Bounds from closed walks for the Hubbard model on a two-dimensional net with four-rings, hexagons and four sites per cell at n = 1

Spin-½ electrons move on an infinite two-dimensional lattice with sites A, B, C and D in each cell. Each cell's bonds, with the far end's cell offset in brackets, are of four types:
  α: A–B, A–C(1,1), with t = 1
  β: A–D, D–A(1,0), with t = 1
  γ: B–C, with t = 1
  δ: A–A(1,1), with t = 0.5
Coordination numbers are 6 for A, and 2 for B, C and D.

  H = −Σ_bonds t T_ij + Σ_sites U d_i,

with T_ij = Σ_σ (c†_iσ c_jσ + h.c.), n_i = n_i↑ + n_i↓ and d_i = n_i↑ n_i↓. Here U = 4. There is n = 1 electron per site, and e is the ground-state energy per site. What do closed walks prove about e and ⟨d⟩?

Bounds are rounded outwards (lower ones down, upper ones up). Gaps come from the printed bounds, as does the percentage after “at least”, which is rounded down.

The Langer–Mattis bound. The lattice is bipartite, so averaging over particle–hole conjugation makes every ⟨n_iσ⟩ = ½. Then b_iσ = (2n_i,−σ − 1)c_iσ has {b, b†} = 1 and ⟨{c, b†}⟩ = 0, so c and b obey Pauli's principle as two orbitals would. Since d = (c†b + b†c)/4 + n_σ/2, H is quadratic in them apart from U/4 per site, and a level ε of the hopping matrix gives the block [[ε, 0.5], [0.5, 0]] for each spin. Filling the negative levels gives
  e ≥ 1 − avg √(ε² + 1),
where avg is the mean over that matrix's spectrum. The Fermi sea in a staggered magnetic field ±Δ has ⟨d_i⟩ = ¼ − m_i², m_i being its staggered shift of ⟨n_i↑⟩. With |U|m² ≥ 2Δm − Δ²/|U|,
  e ≤ 1 + Δ²/4 − avg √(ε² + Δ²).

At wave vector k the levels solve ε⁴ + (cos(k₁ + k₂))ε³ − (5 + 2 cos k₁)ε² + (cos(k₁ + k₂))ε + 2 + 2 cos k₁ = 0. Let w count the walks of j steps to each site, weighted by the product of their t. Then Σw², averaged over the start, is M_2j = avg ε^2j.
  From A, by j:
    1: 1 on D(−1,0), B, D, C(1,1); 0.5 on A(−1,−1), A(1,1). Σw² = 4.5.
    2: 4.5 on A; 1.5 on C, B(1,1); 1 on A(−1,0), A(1,0); 0.5 on D(−2,−1), B(−1,−1), D(−1,−1), D(0,1), D(1,1), C(2,2); 0.25 on A(−2,−2), A(2,2). Σw² = 28.375.
    3: 6 on B, C(1,1); 5.5 on D(−1,0), D; 5.375 on A(−1,−1), A(1,1); 1 on 10 sites; 0.75 on C(−1,−1), B(2,2); 0.25 on 6 sites; 0.125 on A(−3,−3), A(3,3). Σw² = 201.8125.
  From B (and likewise C), by j:
    1: 1 on A, C. Σw² = 2.
    2: 2 on B; 1.5 on A(−1,−1); 1 on D(−1,0), D, C(1,1); 0.5 on A(1,1). Σw² = 9.5.
    3: 6 on A; 3.5 on C; 1.5 on D(−2,−1), B(−1,−1), D(−1,−1), B(1,1); 1 on A(−1,0), A(1,0); 0.75 on A(−2,−2); 0.5 on D(0,1), D(1,1), C(2,2); 0.25 on A(2,2). Σw² = 60.625.
    4: 11.375 on A(−1,−1); 9.5 on B; 7.5 on C(1,1); 7 on D(−1,0), D; 6.125 on A(1,1); 2.25 on C(−1,−1); 2 on A(−2,−1), A(0,−1); 1 on 8 sites; 0.75 on 4 sites; 0.375 on A(−3,−3); 0.25 on 3 sites; 0.125 on A(3,3). Σw² = 435.0625.
  From D, by j:
    1: 1 on A, A(1,0). Σw² = 2.
    2: 2 on D; 1 on D(−1,0), B, B(1,0), D(1,0), C(1,1), C(2,1); 0.5 on A(−1,−1), A(0,−1), A(1,1), A(2,1). Σw² = 11.
    3: 5.5 on A, A(1,0); 1.5 on C, C(1,0), B(1,1), B(2,1); 1 on D(−1,−1), A(−1,0), D(1,1), A(2,0); 0.5 on D(−2,−1), B(−1,−1), B(0,−1), D(0,−1), D(0,1), D(2,1), C(2,2), C(3,2); 0.25 on A(−2,−2), A(−1,−2), A(2,2), A(3,2). Σw² = 75.75.
    4: 11 on D; 7 on 4 sites; 6.5 on D(−1,0), D(1,0); 6.375 on 4 sites; 1 on 10 sites; 0.75 on 4 sites; 0.5 on D(−2,−2), D(2,2); 0.25 on 8 sites; 0.125 on 4 sites. Σw² = 577.375.
Carried on to j = 6, this gives M_2 = (4.5 + 2 × 2 + 2)/4 = 2.625, M_4 = (28.375 + 2 × 9.5 + 11)/4 = 14.59375, M_6 = (201.8125 + 2 × 60.625 + 75.75)/4 = 99.703125, M_8 ≈ 748.57, M_10 ≈ 5963.1 and M_12 ≈ 49507. Numbers marked ≈ are rounded from exact fractions, which the later steps use.

In x = ε², the square root has negative even derivatives and positive odd ones. So Gauss's quadrature overestimates its mean, and Radau's, with an extra node at x = 0, underestimates it.
  One Gauss node, at M_2: e ≥ 1 − √(2.625 + 1) ≥ −0.9040.
  One Radau node, at M_4/M_2 = 467/84 with weight M_2²/M_4 = 441/934, and Δ = 1.6: 1 + 0.64 − (493/934) × 1.6 − (441/934)√(467/84 + 2.56) gives e ≤ −0.5499.
More nodes are zeros of the orthogonal polynomials P_(j+1) = εP_j − a_j P_(j−1), with a_j = 2.625, 493/168, 49913/20706, ≈2.4919, ≈3.1060, ≈1.9393. An equation with ≈ has rounded coefficients, and the nodes solve the exact one. Each sum is of weight × square root, and its bound is certified from unrounded values.
  Gauss, to M_6: 7888x² − 62868x + 49913 = 0 at 0.89427 and 7.07581; 0.72002 × 1.37632 + 0.27998 × 2.84180 ≈ 1.78663, so e ≥ −0.7867.
  Radau, to M_8, Δ = 1.5: x² − 10.462x + 20.181 ≈ 0 at 2.55110 and 7.91087; 0.36234 × 1.50000 + 0.45141 × 2.19114 + 0.18625 × 3.18761 ≈ 2.12630, so e ≤ −0.5638.
  Gauss, to M_10: x³ − 13.568x² + 44.937x − 19.654 ≈ 0 at 0.51417, 4.43509 and 8.61875; 0.58382 × 1.23052 + 0.30168 × 2.33133 + 0.11450 × 3.10141 ≈ 1.77683, so e ≥ −0.7769.
  Radau, to M_12, Δ = 1.5: x³ − 15.507x² + 65.226x − 58.793 ≈ 0 at 1.23522, 5.31219 and 8.95994; 0.24121 × 1.50000 + 0.42058 × 1.86687 + 0.25354 × 2.74994 + 0.08467 × 3.34812 ≈ 2.12769, so e ≤ −0.5651.
Walks of 16 steps give −0.7756 ≤ e ≤ −0.5653, and of 24 or 32 steps give −0.7753 ≤ e ≤ −0.5653, in <0.1 s. By Radau's rule the lower formula is at most −0.7752.

Anderson's bound instead spreads one cell of H − μN over equivalent terms of an operator h on the sites A00 D00 A10 A11 B11 C11, numbered from 1, and takes its lowest level over all particle numbers. Sites are named by position, so B10 is site B of cell (1,0). The best weights, at μ = 2, round to
  h = −1.58 T_16 − 0.42 T_45 − 1.4 T_12 − 0.6 T_23 − T_56 − 0.5 T_14 + 4.44 d_1 − 0.19 d_3 − 0.25 d_4 + 2.52 d_5 + 5.48 d_6 + 4 d_2 − 2.22 n_1 + 0.09 n_3 + 0.13 n_4 − 1.26 n_5 − 2.74 n_6 − 2 n_2.
With 0, 1, 2, … electrons the lowest levels are about 0.00, −4.63, −8.24, −10.16, −11.441, −11.468, −11.467, −11.459, −11.440, −10.16, −8.24, −4.63, 0.00. The proved minimum gives e ≥ [−11.4679 + 2 × 4]/4 ≥ −0.8670. A separate certificate, not shown, has less rounded coefficients, and its own minimum over all particle numbers gives −0.8656.
Below, U varies, and the best bounds' gap is relative to |upper bound|.
U | Langer–Mattis | cluster | upper bound | gap
1 | −1.1547 | −1.3773 | −1.1094 | 4.1%
2 | −0.9962 | −1.1753 | −0.8740 | 14%
4 | −0.7753 | −0.8656 | −0.5653 | 37%
8 | −0.5233 | −0.5425 | −0.3142 | 67%
16 | −0.3044 | −0.2932 | −0.1621 | 81%
The cluster is better at U = 16. At large U the two formulas tend to −5.25/|U| and −2.625/|U|.

At U = 4, a matrix-product state of bond dimension 120 on independent strips improves the upper bound to −0.6027, so at least 17% of the gap between the two 32-step bounds lies on the upper side. Thus −0.7753 ≤ e ≤ −0.6027. The lower bound comes from walks of 32 steps, by a separate certificate that is not shown. Since e is concave in U with slope ⟨d⟩, the chord to U = 16 gives ⟨d⟩ ≥ (−0.2932 + 0.6027)/12 ≥ 0.025, and that to U = 1 gives ⟨d⟩ ≤ (−0.6027 + 1.1547)/3 ≤ 0.184. Uncertified, the lower formula's slope is 0.088, and the best trial state has 0.099.